A wire network of six cells at flux 1/10 per square

1 2 · ·
3 4 4 ·
5 5 4 6

Equal digits mark the unit squares of one cell, and thin wires follow the cells' outlines. With f = 1/10 flux quanta per square, bound the lowest eigenvalue λ of (−i d/ds − a)², where a is the vector potential along a wire and junctions are Kirchhoff. In a superconductor, λ sets the Little–Parks shift of Tc.

Bounds are rounded outwards (lower ones down, upper ones up). Percentages come from the printed bounds.

From the picture's lower left corner, the junctions are at A(1, 3), B(0, 2), C(1, 2), D(2, 2), E(0, 1), F(1, 1), G(3, 1), H(2, 0), I(3, 0). A ring of length P whose flux is δ from an integer costs at least (2πδ/P)². Share out each wire's kinetic energy among rings:

cells enclosed | wires | P | flux | level | share | share×level ≥
1 | AB AC BC | 4 | 1/10 | π²/400 | 1/6 | 0.0041
6 | GI GI′ | 4 | 1/10 | π²/400 | 1/2 | 0.0123
1, 2 | AB AD BC CD | 6 | 1/5 | π²/225 | 1/3 | 0.0146
1, 3 | AB AC BE CF EF | 6 | 1/5 | π²/225 | 1/6 | 0.0073
4, 5 | CD CF DG EF EH GI HI | 10 | 1/2 | π²/100 | 1/6 | 0.0164
1, 3, 5 | AB AC BE CF EH FH | 10 | 2/5 | 4π²/625 | 1/6 | 0.0105
2, 3, 4 | AC AD BC BE DG EF FH GI HI | 12 | 1/2 | π²/144 | 1/6 | 0.0114
2, 4, 6 | AC AD CF DG FH GI′ HI | 12 | 1/2 | π²/144 | 1/3 | 0.0228
3, 4, 5 | BC BE CD DG EH GI HI | 10 | 3/5 | 4π²/625 | 1/6 | 0.0105
3, 4, 6 | BC BE CD DG EF FH GI′ HI | 12 | 1/2 | π²/144 | 1/6 | 0.0114
1, 2, 3, 5 | AB AD BE CD CF EH FH | 12 | 1/2 | π²/144 | 1/6 | 0.0114

No wire's shares may exceed 1 in all, and each wire collects share×level from every ring through it. The phase θ is for later.

wire | cells beside it | ℓ | θ = 2πf∫x dy | share used | cost per probability
AB | 1 | 2 | 0 | 1 | 0.0041 + 0.0146 + 0.0073 + 0.0105 + 0.0114 = 0.0479
AC | 1, 2 | 1 | −π/5 | 1 | 0.0041 + 0.0073 + 0.0105 + 0.0114 + 0.0228 = 0.0561
AD | 2 | 2 | −2π/5 | 1 | 0.0146 + 0.0114 + 0.0228 + 0.0114 = 0.0602
BC | 1, 3 | 1 | 0 | 1 | 0.0041 + 0.0146 + 0.0114 + 0.0105 + 0.0114 = 0.0520
BE | 3 | 1 | 0 | 1 | 0.0073 + 0.0105 + 0.0114 + 0.0105 + 0.0114 + 0.0114 = 0.0625
CD | 2, 4 | 1 | 0 | 1 | 0.0146 + 0.0164 + 0.0105 + 0.0114 + 0.0114 = 0.0643
CF | 3, 4 | 1 | −π/5 | 1 | 0.0073 + 0.0164 + 0.0105 + 0.0228 + 0.0114 = 0.0684
DG | 4 | 2 | −3π/5 | 1 | 0.0164 + 0.0114 + 0.0228 + 0.0105 + 0.0114 = 0.0725
EF | 3, 5 | 1 | 0 | 2/3 | 0.0073 + 0.0164 + 0.0114 + 0.0114 = 0.0465
EH | 5 | 3 | 0 | 2/3 | 0.0164 + 0.0105 + 0.0105 + 0.0114 = 0.0488
FH | 4, 5 | 2 | −2π/5 | 1 | 0.0105 + 0.0114 + 0.0228 + 0.0114 + 0.0114 = 0.0675
GI | 4, 6 | 1 | −3π/5 | 1 | 0.0123 + 0.0164 + 0.0114 + 0.0105 = 0.0506
GI′ | 6 | 3 | −4π/5 | 1 | 0.0123 + 0.0228 + 0.0114 = 0.0465
HI | 4 | 1 | 0 | 1 | 0.0164 + 0.0114 + 0.0228 + 0.0105 + 0.0114 = 0.0725

The cheapest wire bounds the whole, so λ ≥ 0.0465, set by EF and GI′. From above, London's trial state has constant modulus. If its phase winds (0, 0, 0, 0, 0, 0) times around the cells, its loop currents 2πj obey Kirchhoff's equations, with lengths as resistances and winding − flux as the source:

4j₁ − j₂ − j₃ = −1/10
−j₁ + 4j₂ − j₄ = −1/10
−j₁ + 4j₃ − j₄ − j₅ = −1/10
−j₂ − j₃ + 8j₄ − 2j₅ − j₆ = −3/10
−j₃ − 2j₄ + 6j₅ = −1/5
−j₄ + 4j₆ = −1/10

Thus j ≈ (−0.05920, −0.05936, −0.07745, −0.07825, −0.07233, −0.04456), and Σj×(right side) ≈ 0.06200. Times 4π², over the total length 22, this gives λ ≤ 0.1113. The windings (0, 0, 0, 1, 0, 0) give the next-lowest value, 0.1168.

Solving on each wire gives an exact count. The levels below k² number Σ⌊kℓ/π⌋ plus the negative pivots of the Hermitian matrix with diagonal Σ cot kℓ and off-diagonals −Σexp(iθ)/sin kℓ.

Here every kℓ is below π, so only the pivots count.

k | pivots, A to I | count
0.3167 | 5.77, 6.97, 8.11, 3.10, 4.53, 1.41, 2.78, 0.030, 0.160 | 0
0.3168 | 5.77, 6.97, 8.11, 3.10, 4.52, 1.41, 2.78, 0.013, −0.062 | 1

The count gives 0.100298 ≤ λ ≤ 0.100363. The rings reach 46% of that upper bound, and London's exceeds it by 11%.

The three methods at this and other fields:

flux f | rings' bound, best shares | λ | London's bound | windings
1/12 | 0.0417 | 0.0743 to 0.0744 | 0.0773 | (0, 0, 0, 0, 0, 0)
1/10 | 0.0489 | 0.100298 to 0.100363 | 0.112 | (0, 0, 0, 0, 0, 0)
1/6 | 0.0629 | 0.114 to 0.115 | 0.128 | (0, 0, 0, 1, 0, 0)
1/4 | 0.0819 | 0.173 to 0.174 | 0.218 | (0, 0, 0, 1, 1, 0)
1/3 | 0.0438 | 0.199 to 0.200 | 0.305 | (1, 0, 0, 1, 1, 0)
5/12 | 0.0555 | 0.212 to 0.213 | 0.373 | (1, 0, 0, 1, 1, 0)
1/2 | 0.103 | 0.201 to 0.202 | 0.377 | (0, 1, 1, 1, 1, 1)